The equation of state of the t–Jz model on the sawtooth chain

Spin-½ electrons move on an infinite one-dimensional lattice with sites A and B in each cell, and the operators c are projected so that no site is doubly occupied. Each cell's bonds, with the far end's cell offset in brackets, are of two types:
  α (base): A–A(1)
  β (teeth): A–B, B–A(1)
Coordination numbers are 4 for A, and 2 for B.

  H = Σ_bonds [−t T_ij + Jz(Sᶻ_i Sᶻ_j − (1/4) n_i n_j)],

with T_ij = Σ_σ (c†_iσ c_jσ + h.c.), n_i = n_i↑ + n_i↓ and S_i the spin at i. Here t = −1 and Jz = 0.4. Let e(n) be the ground-state energy per site at n electrons per site. What do bounds on it prove about the chemical potential, the charge gap at n = 1/2 and phase separation?

Bounds are rounded outwards (lower ones down, upper ones up), the lines' intercepts down and trial values Φ up; a tiny safety margin can shift even round values. Percentages come from the printed numbers.

Lower bounds come from Anderson's argument. In a symmetry-averaged state equivalent terms have equal means, so one cell of H − μ Σ n_i has the same mean as any cluster operator h with the same total coefficient for each type of term. That mean is at least the lowest level of h over all particle numbers. The coefficients are optimized on the sites A0 B0 A1 B1 A2, and then on A0 B0 A1 B1 A2 B2 A3 B3 A4, there with T_ij and S_i·S_j allowed on further pairs, in 5 s a point. Sites are named by position, so B1 is site B of cell 1. Upper bounds are from matrix-product states of bond dimension up to 56. The gap between the two is given relative to the energy that the upper bound gains over uncorrelated sites, filled at random.

At n = 1/2, with sites numbered from 1 as listed, the coefficients on five sites, at μ = −0.95, round to
  h = (T_13 + T_35)/2 + 0.64(T_12 + T_45)/2 + 1.36(T_23 + T_34)/2 + 0.4(Sᶻ_1 Sᶻ_3 + Sᶻ_3 Sᶻ_5)/2 + 0.15(Sᶻ_1 Sᶻ_2 + Sᶻ_4 Sᶻ_5)/2 + 0.65(Sᶻ_2 Sᶻ_3 + Sᶻ_3 Sᶻ_4)/2 − 0.1(n_1 n_3 + n_3 n_5)/2 − 0.06(n_1 n_2 + n_4 n_5)/2 − 0.14(n_2 n_3 + n_3 n_4)/2 + 0.52(n_1 + n_5)/2 + 0.43 n_3 + 0.95(n_2 + n_4)/2.
With 0, 1, 2, … electrons the lowest levels are about 0.00, −0.634, −0.682, −0.682, −0.08, 1.37. The proved minimum gives e ≥ [−0.6819 − 0.95]/2 ≥ −0.8160.

The table's other lower bounds, including all those on 9 sites, come from separate certificates that are not shown. Unless stated otherwise, what follows uses the better lower bound in each row. Each certificate holds at every density, as a line of slope μ below e(n).
n | lower bound, 5 sites | lower bound, 9 sites | upper bound | uncorrelated sites | gap | the better bound's line
1/6 | −0.3334 | −0.3185 | −0.3119 | −0.0042 | 2.1% | −0.0295 − 1.734n
1/4 | −0.4672 | −0.4517 | −0.4446 | −0.0094 | 1.6% | −0.0835 − 1.473n
1/3 | −0.5973 | −0.5714 | −0.5664 | −0.0167 | 0.91% | −0.0998 − 1.415n
1/2 | −0.8160 | −0.7993 | −0.7954 | −0.0375 | 0.51% | −0.6643 − 0.27n
2/3 | −0.8374 | −0.8063 | −0.7905 | −0.0667 | 2.2% | −1.011 + 0.307n
3/4 | −0.7876 | −0.7499 | −0.7312 | −0.0844 | 2.9% | −1.5172 + 1.023n
5/6 | −0.6768 | −0.6243 | −0.6099 | −0.1042 | 2.8% | −2.2268 + 1.923n
Exactly, e(0) = 0.

Since e is convex, its slopes on either side of n lie between those of any chords to a lower and a higher density. The best chords give:
  n = 1/6: μ ≥ (−0.3185 − 0)/(1/6) ≥ −1.92 and μ ≤ (−0.4446 + 0.3185)/(1/12) ≤ −1.51
  n = 1/4: μ ≥ (−0.4517 + 0.3119)/(1/12) ≥ −1.68 and μ ≤ (−0.5664 + 0.4517)/(1/12) ≤ −1.37
  n = 1/3: μ ≥ (−0.5714 + 0.4446)/(1/12) ≥ −1.53 and μ ≤ (−0.7954 + 0.5714)/(1/6) ≤ −1.34
  n = 1/2: μ ≥ (−0.7993 + 0.5664)/(1/6) ≥ −1.40 and μ ≤ (−0.7905 + 0.7993)/(1/6) ≤ 0.06
  n = 2/3: μ ≥ (−0.8063 + 0.7954)/(1/6) ≥ −0.07 and μ ≤ (−0.7312 + 0.8063)/(1/12) ≤ 0.91
  n = 3/4: μ ≥ (−0.7499 + 0.7905)/(1/12) ≥ 0.48 and μ ≤ (−0.6099 + 0.7499)/(1/12) ≤ 1.68
  n = 5/6: μ ≥ (−0.6243 + 0.7312)/(1/12) ≥ 1.28
The charge gap at n = 1/2, the jump of the slope, is at most 0.06 + 1.40 = 1.46. Chords cannot show that it is positive.

If two densities coexist, e is linear between them. That rules out these pairs, and any that enclose them:
  0 and 1/4: mixed with weights 1/3 and 2/3, they have energy at least −0.3012, but e(1/6) ≤ −0.3119;
  1/6 and 1/2: mixed with weights 1/2 and 1/2, they have energy at least −0.5589, but e(1/3) ≤ −0.5664;
  1/3 and 2/3: mixed with weights 1/2 and 1/2, they have energy at least −0.6889, but e(1/2) ≤ −0.7954;
  1/2 and 3/4: mixed with weights 1/3 and 2/3, they have energy at least −0.7664, but e(2/3) ≤ −0.7905;
  2/3 and 5/6: mixed with weights 1/2 and 1/2, they have energy at least −0.7153, but e(3/4) ≤ −0.7312.

At a given μ the density minimizes e − μn. A line a + sn and a trial value Φ of e − μn then require a + (s − μ)n ≤ Φ.
  At μ = −1 the state with n = 1/2 reaches −0.2954, so n ≥ (−0.2954 + 0.0998)/(−1.415 + 1) ≥ 0.47 and n ≤ (−0.2954 + 0.6643)/(−0.27 + 1) ≤ 0.51.
  At μ = −0.3 the state with n = 1/2 reaches −0.6454, so n ≥ (−0.6454 + 0.0998)/(−1.415 + 0.3) ≥ 0.48 and n ≤ (−0.6454 + 1.0110)/(0.307 + 0.3) ≤ 0.61.
  At μ = 0.5 the state with n = 2/3 reaches −1.1238, so n ≥ (−1.1238 + 0.6643)/(−0.27 − 0.5) ≥ 0.59 and n ≤ (−1.1238 + 1.5172)/(1.023 − 0.5) ≤ 0.76.
  At μ = 1.2 the state with n = 3/4 reaches −1.6312, so n ≥ (−1.6312 + 1.0110)/(0.307 − 1.2) ≥ 0.69 and n ≤ (−1.6312 + 2.2268)/(1.923 − 1.2) ≤ 0.83.